Ground state of 26 particles with the inverse-cube repulsion 1/r³ on a hemisphere

26 identical classical particles lie on the part z ≥ 0 of the sphere ρ² + z² = 1 (ρ is the distance from the z axis). Each of the 325 pairs adds v = 1/r³, with r the straight-line distance. Enclose the lowest energy E₀ over all configurations.

Bounds are rounded outwards (lower ones down, upper ones up). Gaps come from the printed bounds, and shares of the gap are rounded so that they add up.

The tangent in r² at r = 1.44 gives v ≥ 0.83724 − 0.24226r² (rounded outwards). All points lie in a ball of squared radius 1, so Σ_pairs r² ≤ 676, and E₀ ≥ 108. A regular 26-gon at ρ = 1 has the distances 0.241, 0.479, 0.709, 0.929, 1.136, 1.326, 1.497, 1.646, 1.771, 1.87, 1.942, 1.985, 2. Unrounded, they give v = 71.38, 9.120, 2.803, 1.245, 0.6819, 0.4287, 0.2981, 0.2243, 0.1801, 0.1529, 0.1366, 0.1278, 0.1250, so E₀ ≤ 2258.

The best of 600 numerical descents (point group Cs), with its particles grouped by place on the meridian, and with distances and energies from the unrounded positions:
particles | ρ | z | azimuths φ (°) | nearest r | Σv within
5 | 0.45 to 0.47 | 0.88 to 0.9 | 68 142 213 285 356 | 0.54 | 39.55
9 | 0.84 to 0.87 | 0.5 to 0.54 | 25 65 105 144 184 225 264 305 345 | 0.54 to 0.57 | 56.66
12 | 1 | 0 | 0 30 59 90 120 150 180 209 240 270 299 329 | 0.51 to 0.52 | 107.58
Pairs between rows add 82.50 (1 with 2), 26.48 (1 with 3), 132.32 (2 with 3). The total, verified and rounded up, gives E₀ ≤ 445.1.

Let K(x, x′) = Σ_m K_m(s, s′) cos m(φ − φ′), s being the place on the meridian. If each K_m is a positive semidefinite form in a few functions of s, then Σ_ij K, with i = j included, is a sum of squares. Subtracting it and sharing the one-body terms among the pairs gives E₀ ≥ 325 min [v − 2K(x, x′) + W(x) + W(x′)] with W = −K(x, x)/25. With functions adapted to the trial configuration above, a semidefinite program picks K at sampled positions, and the minimum is then bounded rigorously on small cells that cover all positions. Its dual, the relaxed optimum, is a pair distribution that no configuration need have. The table gives its (uncertified) particle count and mean z in zones cut midway between the rows above. Gaps are relative to 26a|v′(a)| = 509, with a = 0.535 the median nearest distance.
functions for m = 0, 1, … | relaxed optimum | lower bound | gap | seconds
4 2 2 1 1 | 7.37 at 0.79, 1.23 at 0.56, 17.4 at 0.02 | 266 | 35% | 7.1
5 3 3 2 2 1 1 | 4.25 at 0.84, 6.64 at 0.63, 15.11 at 0.01 | 356.0 | 18% | 7.0
7 5 5 4 3 3 2 2 1 1 | 4 at 0.91, 8.91 at 0.56, 13.09 at ≈0 | 427.6 | 3.4% | 9.0
9 7 7 6 6 5 5 4 4 3 3 2 1 1 | 4.88 at 0.89, 9.12 at 0.52, 12 at ≈0 | 442.8 | 0.45% | 18
12 10 10 9 8 8 7 7 6 6 5 4 4 3 3 2 2 1 1 | 4.8 at 0.89, 9.14 at 0.53, 12.06 at ≈0 | 443.9 | 0.24% | 51

A harmonic costs nothing on a thin ring where its own sum vanishes. On the trial's largest row, the unrounded angles give Σ_ij cos m(φ − φ′) = 2×10⁻⁵, 4×10⁻⁵, 0.01, 0.003, 0.002, 0.0006, 0.003, 0.01, 0.11, 0.0009, 0.002, 143.53, 0.002, 0.002 for m = 1 to 14. Of the best kernel's gap of 1.2 (with shares from unrounded values), 36% is the trial's Σ_ij K, led by m = 9 (8%), m = 0 (6%), m = 12 (5%) and m = 5 (5%). Passing from sampled positions to whole cells loses 43%, and the rest is pairs above the minimum.

The number n of particles with z > cos(15π/64) ≈ 0.741 is 5 in the trial and 4.8 in the best kernel's relaxed optimum. Once n is fixed, pairs with two, one or no particles there can have separate minima. For n = 5 a new kernel gives 10 × 1.3864 + 105 × 1.3847 + 210 × 1.3552 ≥ 443.8. One more kernel is made for n = 0 to 4 together and one for n = 6 to 26 together (124 s in all), and each n takes the best bound from any kernel, the earlier ones included:
n | E, at least
0 to 2 | 449.5
3 | 447.5
4 | 445.0
5 | 443.9
6 | 444.6
7 | 446.4
8 to 26 | 448.2
Bounds above 445.1 rule out all but n = 4 to 6 for a ground state. In all, 443.9 ≤ E₀ ≤ 445.1, a gap of 0.24% against the tangent's 66%.